Raising a lower bound for paired electrons, a few operators at a time: three Ti–Cl σ bonds of TiCl₄ with its Ti–Cl2, Ti–Cl3, Ti–Cl4 and Ti–Cl5 bonds stretched to 2.60 Å

TiCl₄, tetrahedral at the metal, with its Ti–Cl2, Ti–Cl3, Ti–Cl4 and Ti–Cl5 bonds stretched from 2.25 to 2.60 Å. We keep 6 electrons in 6 localized RHF/def2-SVP orbitals, and freeze the other 84. Filled in the mean field: 1 = σ(Ti–Cl3), 2 = σ(Ti–Cl4), 3 = σ(Ti–Cl5). Empty: 4 = σ*(Ti–Cl3), 5 = σ*(Ti–Cl4), 6 = σ*(Ti–Cl5).

We keep only the states in which every orbital is empty or holds a pair (seniority zero), so that each orbital is a pseudospin. Let b_p remove the pair from orbital p, and n_p = b_p†b_p. Operators on different orbitals commute, b_p b_p = 0 and b_p b_p† = 1 − n_p. Then H = Σ ε_p n_p + Σ_(p<q) [V_pq n_p n_q + K_pq (b_p†b_q + b_q†b_p)], where ε is the energy of a pair, V the repulsion of two pairs and K the exchange integral. It is defined by these rounded values, in millihartree, and any others are zero.
ε1 = −3161, ε2 = −3161, ε3 = −3161, ε4 = −2879, ε5 = −2879, ε6 = −2879
V12 = 729, V13 = 729, V14 = 1154, V15 = 1003, V16 = 1003, V23 = 729, V24 = 1003, V25 = 1154, V26 = 1003, V34 = 1003, V35 = 1003, V36 = 1154, V45 = 1448, V46 = 1448, V56 = 1448
K12 = 1, K13 = 1, K14 = 82, K15 = 4, K16 = 4, K23 = 1, K24 = 4, K25 = 82, K26 = 4, K34 = 4, K35 = 4, K36 = 82, K45 = 21, K46 = 21, K56 = 21

E₀ is the lowest energy of this H for 3 pairs. Leaving out states can only raise the energy, so a lower bound for this H is not one for the whole active space. ⟨H⟩ is linear in the moments, the expectation values of normal-ordered products. As H is real, we can take the state to be real, so that a product and its adjoint have the same moment. Minimizing ⟨H⟩ over all values of the moments that meet a chosen set of necessary conditions is a semidefinite program, and gives a lower bound (the moment or sum-of-squares hierarchy, or bootstrap).

The conditions that we impose are:
- Products of occupations have the moments of some probability distribution over determinants with 3 pairs. Any other moment has the box bounds ±0.5.
- The square O†O has ⟨O†O⟩ ≥ 0 for every real combination O of the operators in a chosen basis, so that their moment matrix ⟨A†B⟩ is positive semidefinite. The basis can hold products of b, b† and n on up to two orbitals. The matrix has a block for each change in the number of pairs: b (with nb), b† (with nb†), b†b (with 1, n and nn), bb and b†b†. A moment enters the program when it first appears in H or in a condition, so a larger basis can bring new unknowns. So we test a candidate on the known part of its matrix, leaving out the operators whose products with it are new moments.

This H is small enough to diagonalize, so we do that first. To make a trial state, we take the main kets of the exact lowest state, and optimize and round their amplitudes. This trial state, which we don't normalize, gives an upper bound. Its kets list the orbitals that hold a pair.
ψ = 100|1 2 3⟩ − 10|2 3 4⟩ − 10|1 3 5⟩ − 10|1 2 6⟩ + |3 4 5⟩ + |2 4 6⟩ + |1 5 6⟩
Its energy is U ≈ −7320.007, and its correlation energy, counted from its first ket, is 24. The orbitals hold 1.98, 1.98, 1.98, 0.02, 0.02 and 0.02 electrons. By the gap we mean U minus the lower bound, and by a gain or loss a rise or fall of the lower bound. We also use E₀ to judge our progress and decide when to stop.

We start with an empty basis. The bound is then −7632.

At each step we look for single operators or small groups that would rule out the current minimizer, and shortlist them, mainly by cheap estimates that use ψ. We try each candidate by solving again, and keep the one that raises the bound most per operator. Those that we show or work through are picked afterwards: the winner, and a sample that favours large gains and violations. Choices are made before rounding, and ties or very near ties are broken arbitrarily. Gains, losses and computed bounds follow from the rounded gaps, so a very small gain or loss shows as zero. Moments, matrix entries, weights and other diagnostics are each rounded from unrounded values, so they can disagree in the last digits, or show as zero when small. Numbers are computed in floating point unless they are called proved. Proved bounds are rounded outwards, and the windows between them come from the printed numbers, as do percentages. By the minimizer we mean the optimal moments, taken near their analytic centre if they aren't unique.

The dual solution is a certificate: it writes ⟨H⟩ as the bound plus nonnegative terms, such as weighted squares. A term's slack is its value in ψ, so the slacks add up to the gap and show where the bound, or ψ, falls short. In a tight certificate, an operator's square can therefore have a large weight only if the operator nearly annihilates ψ. A certificate's split into squares isn't unique, so squares that we quote in different places can come from different splits. In tables, O combines the new operators, and perhaps some already in the basis, so that its square has a negative average at the minimizer.

Step 1. The gap is 312. We try 13 candidates, and show 9.
The off-diagonal moments that lower the minimizer's energy most, relative to ψ, are ⟨b1†b4⟩ = −0.5 (−0.10 in ψ; coefficient 164 in ⟨H⟩, counting every term with this moment), ⟨b2†b5⟩ = −0.5 (−0.10 in ψ; coefficient 164 in ⟨H⟩) and ⟨b3†b6⟩ = −0.5 (−0.10 in ψ; coefficient 164 in ⟨H⟩).
add | O | ⟨O†O⟩ | in ψ | gain
n1, b1†b4 | b1†b4 + 0.4 n1 | −0.24 | 0.089 | 74
n2, b2†b5 | b2†b5 + 0.4 n2 | −0.24 | 0.089 | 74
b1, b4 | b4 + 0.4 b1 | −0.24 | 0.089 | 74
b4, b5, b6 | b4 + b5 + b6 | −3.0 | 0.03 | 63
b1†, b2†, b3† | b1† + b2† + b3† | −3.0 | 0.03 | 3
b4†, n4b1† | n4b1† + 0.4 b4† | −0.24 | 0.089 | 74
b5†, n5b2† | n5b2† + 0.4 b5† | −0.24 | 0.089 | 74
b6†, n6b3† | n6b3† + 0.4 b6† | −0.24 | 0.089 | 74
n1b2†, n2b1† | n1b2† + n2b1† | −1.0 | 0.02 | 1
We keep n1 and b1†b4. To see why b1†b4 and n1 go together, note that b1†b4|2 3 4⟩ = n1|1 2 3⟩. These kets have amplitudes −10 and 100 in ψ, so they cancel in b1†b4 + 0.1 n1. Its square averages to less than 0.00001 in ψ, against 0.010 for b1†b4 alone. The new certificate has n1 in the square of b1†b4 + 0.1 n1, with weight 838, and its cross terms with n1 supply all of the coefficient 164 of ⟨b1†b4⟩ in ⟨H⟩.

Step 2. The gap is 238.0. We try 13 candidates, and show 8.
(a) The minimizer has ⟨b2†b5⟩ = −0.5 (−0.10 in ψ; coefficient 164 in ⟨H⟩), ⟨n2⟩ = 1, ⟨n5⟩ = 0 and ⟨n2n5⟩ = 0. For O = b2†b5 + 0.4 n2,
⟨O†O⟩ = [⟨n5⟩ − ⟨n2n5⟩] + 0.16⟨n2⟩ + 0.8⟨b2†b5⟩ = 0.00 + 0.16 − 0.40 = −0.24, against 0.089 in ψ.
Adding n2 and b2†b5 would bring in the new moments ⟨n1b2†b5⟩, ⟨n2b1†b4⟩ and ⟨b1†b5†b2b4⟩, and constrain ⟨b2†b5⟩, whose box-bound term has slack 66. They gain 74.0, though neither helps alone.
(b) The minimizer has ⟨b3†b6⟩ = −0.5 (−0.10 in ψ; coefficient 164 in ⟨H⟩), ⟨n3⟩ = 1, ⟨n6⟩ = 0 and ⟨n3n6⟩ = 0. For O = b3†b6 + 0.4 n3,
⟨O†O⟩ = [⟨n6⟩ − ⟨n3n6⟩] + 0.16⟨n3⟩ + 0.8⟨b3†b6⟩ = 0.00 + 0.16 − 0.40 = −0.24, against 0.089 in ψ.
Adding n3 and b3†b6 would bring in the new moments ⟨n1b3†b6⟩, ⟨n3b1†b4⟩ and ⟨b1†b6†b3b4⟩, and constrain ⟨b3†b6⟩, whose box-bound term has slack 66. They gain 74.0, though neither helps alone.
(c) The minimizer has ⟨b1†b5⟩ = −0.5 (0.00 in ψ; coefficient 8 in ⟨H⟩), ⟨n1⟩ = 0.99 and ⟨n1n5⟩ = 0. For O = b1†b5 + 0.4 n1,
⟨O†O⟩ = [⟨n5⟩ − ⟨n1n5⟩] + 0.16⟨n1⟩ + 0.8⟨b1†b5⟩ = 0.00 + 0.16 − 0.40 = −0.24, against 0.16 in ψ.
Adding b1†b5 would bring in the new moment ⟨n1b4†b5⟩, and constrain ⟨b4†b5⟩ and ⟨b1†b5⟩, whose box-bound terms have slack 21 + 4 = 25. It gains 4.0. The new minimizer satisfies this square mainly by moving ⟨b1†b5⟩ from −0.5 to 0.00.
Gains from other candidates: b2 and b5 → 74.0; b4, b5 and b6 → 63.0; b1†, b2† and b3† → 3.0; b6† and n6b3† → 74.0; n2b5† and n5b2† → 74.0.
We keep n2 and b2†b5. Note that b2†b5|1 3 5⟩ = n2|1 2 3⟩. These kets have amplitudes −10 and 100 in ψ, so they cancel in b2†b5 + 0.1 n2. Its square averages to less than 0.00001 in ψ, against 0.010 for b2†b5 alone. The new certificate has n2 in the square of b2†b5 + 0.1 n2, with weight 838, and its cross terms with n2 supply all of the coefficient 164 of ⟨b2†b5⟩ in ⟨H⟩.

Step 3. The gap is 164.0. We try 14 candidates, and show 9.
Off the diagonal, the energy is lowered most by ⟨b3†b6⟩ = −0.5 (−0.10 in ψ; coefficient 164 in ⟨H⟩), ⟨b4†b5⟩ = −0.5 (0.00 in ψ; coefficient 42 in ⟨H⟩) and ⟨b4†b6⟩ = −0.5 (0.00 in ψ; coefficient 42 in ⟨H⟩).
The minimizer has ⟨b4†b6⟩ = −0.5 (0.00 in ψ; coefficient 42 in ⟨H⟩), ⟨b3†b4⟩ = −0.5 (0.00 in ψ; coefficient 8 in ⟨H⟩), ⟨b3†b6⟩ = −0.5 (−0.10 in ψ; coefficient 164 in ⟨H⟩), ⟨n3⟩ = 1, ⟨n4⟩ = 0.01 and ⟨n6⟩ = 0. For O = b4 + b6 + 0.6 b3,
⟨O†O⟩ = ⟨n4⟩ + ⟨n6⟩ + 0.36⟨n3⟩ + 2⟨b4†b6⟩ + 1.2⟨b3†b4⟩ + 1.2⟨b3†b6⟩ = 0.01 + 0.00 + 0.36 − 1.00 − 0.60 − 0.60 = −1.83, against 0.26 in ψ.
Adding b3, b4 and b6 would constrain ⟨b3†b6⟩, ⟨b4†b6⟩ and ⟨b3†b4⟩, whose box-bound terms have slack 66 + 21 + 4 = 91. They gain 98.5.
Other candidates:
add | O | ⟨O†O⟩ | in ψ | gain
b1†b2 | b1†b2 + 0.8 n1 − 0.5 n2 | −0.69 | 0.11 | 0.9
b1†b6 | b1†b6 + 0.4 n1 | −0.24 | 0.16 | 4.0
b2†b1 | b2†b1 + 0.8 n2 − 0.5 n1 | −0.69 | 0.11 | 0.9
b2†b4 | b2†b4 + 0.4 n2 | −0.24 | 0.16 | 3.9
n3, b3†b6 | b3†b6 + 0.4 n3 | −0.24 | 0.089 | 73.9
b3, b5, b6 | b5 + b6 + 0.6 b3 | −1.8 | 0.26 | 98.5
b4, b5, b6 | b4 + b5 + b6 | −3.0 | 0.03 | 62.6
b6†, n6b3† | n6b3† + 0.4 b6† | −0.24 | 0.089 | 73.9
We keep n3 and b3†b6. Note that b3†b6|1 2 6⟩ = n3|1 2 3⟩. These kets have amplitudes −10 and 100 in ψ, so they cancel in b3†b6 + 0.1 n3. Its square averages to less than 0.00001 in ψ, against 0.010 for b3†b6 alone. The new certificate has n3 in the square of b3†b6 + 0.1 n3, with weight 838, and its cross terms with n3 supply all of the coefficient 164 of ⟨b3†b6⟩ in ⟨H⟩.

Step 4. The gap is 90.1. We try 19 candidates, and show 9.
Terms with most slack, taking at most one from each block: 42(0.5 + ⟨b4†b5⟩) has 21; 42(0.5 + ⟨b4†b6⟩) has 21; 42(0.5 + ⟨b5†b6⟩) has 21.
(a) The minimizer has ⟨b4†b5⟩ = −0.5 (0.00 in ψ; coefficient 42 in ⟨H⟩), ⟨b4†b6⟩ = −0.5 (0.00 in ψ; coefficient 42 in ⟨H⟩), ⟨b5†b6⟩ = −0.5 (0.00 in ψ; coefficient 42 in ⟨H⟩), ⟨n4⟩ = 0.01, ⟨n5⟩ = 0.01 and ⟨n6⟩ = 0.01. For O = b4 + b5 + b6,
⟨O†O⟩ = ⟨n4⟩ + ⟨n5⟩ + ⟨n6⟩ + 2⟨b4†b5⟩ + 2⟨b4†b6⟩ + 2⟨b5†b6⟩ = 0.01 + 0.01 + 0.01 − 1.00 − 1.00 − 1.00 = −2.97, against 0.03 in ψ.
Adding b4, b5 and b6 would constrain ⟨b4†b5⟩, ⟨b4†b6⟩ and ⟨b5†b6⟩, whose box-bound terms have slack 21 + 21 + 21 = 63. They gain 62.4.
(b) The minimizer has ⟨b1†b6⟩ = −0.5 (0.00 in ψ; coefficient 8 in ⟨H⟩), ⟨n1⟩ = 0.99 and ⟨n1n6⟩ = 0.01. For O = b1†b6 + 0.4 n1,
⟨O†O⟩ = [⟨n6⟩ − ⟨n1n6⟩] + 0.16⟨n1⟩ + 0.8⟨b1†b6⟩ = 0.00 + 0.16 − 0.40 = −0.24, against 0.16 in ψ.
Adding b1†b6 would bring in 5 new moments, and constrain ⟨b4†b6⟩ and ⟨b1†b6⟩, whose box-bound terms have slack 21 + 4 = 25. It gains 4.0.
(c) The minimizer has ⟨b1†b3⟩ = −0.5 (0.00 in ψ; coefficient 2 in ⟨H⟩), ⟨n3⟩ = 0.99 and ⟨n1n3⟩ = 0.98. For O = b3†b1 + 0.8 n3 − 0.5 n1,
⟨O†O⟩ = [⟨n1⟩ − ⟨n1n3⟩] + 0.64⟨n3⟩ + 0.25⟨n1⟩ + 1.6⟨b1†b3⟩ − 0.8⟨n1n3⟩ = 0.01 + 0.63 + 0.25 − 0.80 − 0.78 = −0.69, against 0.11 in ψ.
Adding b3†b1 would bring in the new moments ⟨n2b1†b3⟩, ⟨b1†b2†b3b5⟩ and ⟨n3b1†b6⟩, and constrain ⟨b1†b6⟩ and ⟨b1†b3⟩, whose box-bound terms have slack 4 + 1 = 5. It gains 1.0.
Gains from other candidates: b1†b3 → 1.0; b2†b1 → 1.0; b2†b6 → 4.0; b3†b5 → 4.0; n4 and b4†b5 → 20.6; n5b6† and n6b5† → 20.6.
We keep b4, b5 and b6.

Step 5. The gap is 27.68. We try 21 candidates, and show 11.
Slack in each block or other part of the certificate, leaving out any that rounds to zero: box bounds 27.0, determinants 0.1, b 0.6.
Terms with most slack: 8.0(0.5 + ⟨b1†b5⟩) has 4.0; 8.0(0.5 + ⟨b1†b6⟩) has 4.0; 8.0(0.5 + ⟨b2†b4⟩) has 4.0.
(a) The minimizer has ⟨b2†b4⟩ = −0.5 (0.00 in ψ; coefficient 8 in ⟨H⟩), ⟨b3†b4⟩ = −0.5 (0.00 in ψ; coefficient 8 in ⟨H⟩), ⟨b2†b3⟩ = −0.5 (0.00 in ψ; coefficient 2 in ⟨H⟩), ⟨n1⟩ = 0.99, ⟨n2⟩ = 0.99, ⟨n3⟩ = 0.99, ⟨n4⟩ = 0.01, ⟨b1†b2⟩ = −0.5, ⟨b1†b3⟩ = −0.5 and ⟨b1†b4⟩ = −0.10. For O = b4 + 0.6 b2 + 0.6 b3 + 0.4 b1,
⟨O†O⟩ = ⟨n4⟩ + 0.36⟨n2⟩ + 0.36⟨n3⟩ + 0.16⟨n1⟩ + 1.2⟨b2†b4⟩ + 1.2⟨b3†b4⟩ + 0.8⟨b1†b4⟩ + 0.72⟨b2†b3⟩ + 0.48⟨b1†b2⟩ + 0.48⟨b1†b3⟩ = 0.88 (diagonal) − 2.12 (cross terms) = −1.24, against 0.80 in ψ.
Adding b1, b2 and b3 would constrain ⟨b1†b5⟩, ⟨b1†b6⟩, ⟨b2†b4⟩, ⟨b2†b6⟩ and 5 more, whose box-bound terms have slack 4.0 + 4.0 + 4.0 + 4.0 + 11.0 = 27.0. They gain 26.36, and separately they gain 8.02, 8.02 and 8.02.
(b) The minimizer has ⟨b1†b5⟩ = −0.5 (0.00 in ψ; coefficient 8 in ⟨H⟩), ⟨b1†b6⟩ = −0.5 (0.00 in ψ; coefficient 8 in ⟨H⟩), ⟨n5⟩ = 0.01, ⟨n6⟩ = 0.01 and ⟨b5†b6⟩ = 0.00. For O = b5 + b6 + 0.7 b1,
⟨O†O⟩ = ⟨n5⟩ + ⟨n6⟩ + 0.49⟨n1⟩ + 2⟨b5†b6⟩ + 1.4⟨b1†b5⟩ + 1.4⟨b1†b6⟩ = 0.01 + 0.01 + 0.49 + 0.00 − 0.70 − 0.70 = −0.89, against 0.50 in ψ.
Adding b1 would constrain ⟨b1†b5⟩ and ⟨b1†b6⟩, whose box-bound terms have slack 4.0 + 4.0 = 8.0. It gains 8.02.
Gains from other candidates: b2†b1 → 0.99; b2†b6 → 3.91; b3†b1 → 0.99; b3†b2 → 0.99; b3†b4 → 3.91; b1 and b2 → 16.81; b1 and b3 → 16.81; b2 → 8.02; b1†, b2† and b3† → 2.97.
We keep b1, b2 and b3. Note that b4|2 3 4⟩ = b1|1 2 3⟩. These kets have amplitudes −10 and 100 in ψ, so they cancel in b4 + 0.1 b1. Its square averages to less than 0.00001 in ψ, against 0.010 for b4 alone. The new certificate has b1 in the square of b4 + 0.21 b5 + 0.21 b6 + 0.13 b1 + …, with weight 147, and its cross terms with b1 supply all of the coefficient 8 of ⟨b1†b5⟩ in ⟨H⟩.

Step 6. The gap is 1.321. We try 30 candidates, and show 12.
Terms with most slack: the square of b4 + b5 + b6 + 0.35 b1 + … with weight 6.7 has 1.22.
(a) The minimizer has ⟨b1†b2⟩ = −0.50 (0.00 in ψ; coefficient 2 in ⟨H⟩), ⟨b1†b3⟩ = −0.50 (0.00 in ψ; coefficient 2 in ⟨H⟩), ⟨b2†b3⟩ = −0.50 (0.00 in ψ; coefficient 2 in ⟨H⟩), ⟨n1⟩ = 0.99, ⟨n2⟩ = 0.99 and ⟨n3⟩ = 0.99. For O = b1† + b2† + b3†,
⟨O†O⟩ = [1 − ⟨n1⟩] + [1 − ⟨n2⟩] + [1 − ⟨n3⟩] + 2⟨b1†b2⟩ + 2⟨b1†b3⟩ + 2⟨b2†b3⟩ = 0.01 + 0.01 + 0.01 − 1.00 − 1.00 − 1.00 = −2.97, against 0.03 in ψ.
Adding b1†, b2† and b3† gains 1.219.
(b) The minimizer has ⟨n2n3⟩ = 0.98. For O = b3†b2 + 0.4 n3,
⟨O†O⟩ = [⟨n2⟩ − ⟨n2n3⟩] + 0.16⟨n3⟩ + 0.8⟨b2†b3⟩ = 0.01 + 0.16 − 0.40 = −0.23, against 0.17 in ψ.
Adding b3†b2 would bring in the new moments ⟨n1b2†b3⟩, ⟨b1†b2†b3b4⟩ and ⟨n3b2†b6⟩. It gains 0.392.
(c) The minimizer has ⟨n1n2⟩ = 0.98. For O = b2 − 0.9 n1b2 + 0.4 b1,
⟨O†O⟩ = ⟨n2⟩ + 0.81⟨n1n2⟩ + 0.16⟨n1⟩ − 1.8⟨n1n2⟩ + 0.8⟨b1†b2⟩ = 0.99 + 0.79 + 0.16 − 1.76 − 0.40 = −0.22, against 0.18 in ψ.
Adding n1b2 would bring in the new moments ⟨n1b2†b3⟩, ⟨n1b2†b4⟩ and ⟨n1b2†b6⟩. It gains 0.339.
Gains from other candidates: b1†b2 → 0.392; b2†b1 → 0.392; b2†b3 → 0.392; b3†b1 → 0.392; n2b3 → 0.339; n3b1 → 0.339; n3b2 → 0.339; n1b2† and n2b1† → 0.395; n1b3† and n3b1† → 0.395.
We keep b1†, b2† and b3†.

With 15 operators added, the bound is −7320.109 and the gap is 0.102. We stop here, because little is left to gain in this way.

Gains from completing one block: b†b → 0.059; b → 0.057; b† → 0.059; bb → 0.000; b†b† → 0.013.
Putting every allowed operator into the basis would leave a gap of 0.043.

To see which of the first 5 choices still matter, we take each out of the final basis in turn:
operators | gain when added | loss if removed now
n1, b1†b4 | 74 | 0.000
n2, b2†b5 | 74.0 | 0.000
n3, b3†b6 | 73.9 | 0.000
b4, b5, b6 | 62.4 | 87.0
b1, b2, b3 | 26.36 | 24.61

For a proof in whole numbers, we take the conditions that we chose, and leave out operators or split blocks wherever that loses little. We then search for whole numbers near their sum-of-squares certificate for 40⟨H⟩, by lattice reduction and simulated annealing, having found nothing good enough for 10⟨H⟩ or 20⟨H⟩. Each Gram matrix Z below is given by its lower triangle. It is positive semidefinite, since in Gaussian elimination every pivot is positive, and so Σ Z_AB ⟨A†B⟩ ≥ 0.

b4: 33489
b5: 840 33474
b6: 840 840 33413
b2: 160 3280 160 323
b3: 160 160 3280 24 323
b1: 3280 160 160 23 23 322
Pivots: 33489, 33453, 33372, 1.3, 0.44, 0.06

b3†: 108
b2†: 16 35
b1†: 17 17 16
Pivots: 108, 33, 6.9

Subtract the averages of all these from 40⟨H⟩. For example, these coefficients of 40⟨H⟩ split as follows:
⟨b1†b2⟩: 80 = 46 (b) + 34 (b†)
⟨b1†b3⟩: 80 = 46 (b) + 34 (b†)
⟨b1†b4⟩: 6560 = 6560 (b)
⟨b1†b5⟩: 320 = 320 (b)
⟨b1†b6⟩: 320 = 320 (b)
⟨b2†b3⟩: 80 = 48 (b) + 32 (b†)
⟨b2†b5⟩: 6560 = 6560 (b)
⟨b3†b6⟩: 6560 = 6560 (b)
The part of the remainder that has only occupations is −159 − 126746⟨n1⟩ − 126728⟨n2⟩ − 126655⟨n3⟩ − 148649⟨n4⟩ − 148634⟨n5⟩ − 148573⟨n6⟩ + 29160⟨n1n2⟩ + 29160⟨n1n3⟩ + 46160⟨n1n4⟩ + 40120⟨n1n5⟩ + 40120⟨n1n6⟩ + 29160⟨n2n3⟩ + 40120⟨n2n4⟩ + 46160⟨n2n5⟩ + 40120⟨n2n6⟩ + 40120⟨n3n4⟩ + 40120⟨n3n5⟩ + 46160⟨n3n6⟩ + 57920⟨n4n5⟩ + 57920⟨n4n6⟩ + 57920⟨n5n6⟩.
Its lowest values on determinants are −292808 on n1n2n3, −292806 on n1n2n6, −292794 on n1n3n5, −292791 on n2n3n4, −286842 on n1n2n4 and −286827 on n1n2n5.
Every other moment cancels.
So E₀ ≥ −292808/40. The computed bound was −7320.109, so this shorter proof gives up 0.091.

With the trial state, we have proved −7320.200 ≤ E₀ ≤ −7320.007, a window of 0.193, or 0.80% of ψ's correlation energy. Our earlier diagonalization gave E₀ ≈ −7320.050, so the lower bound is off by 0.150 and the upper by 0.043.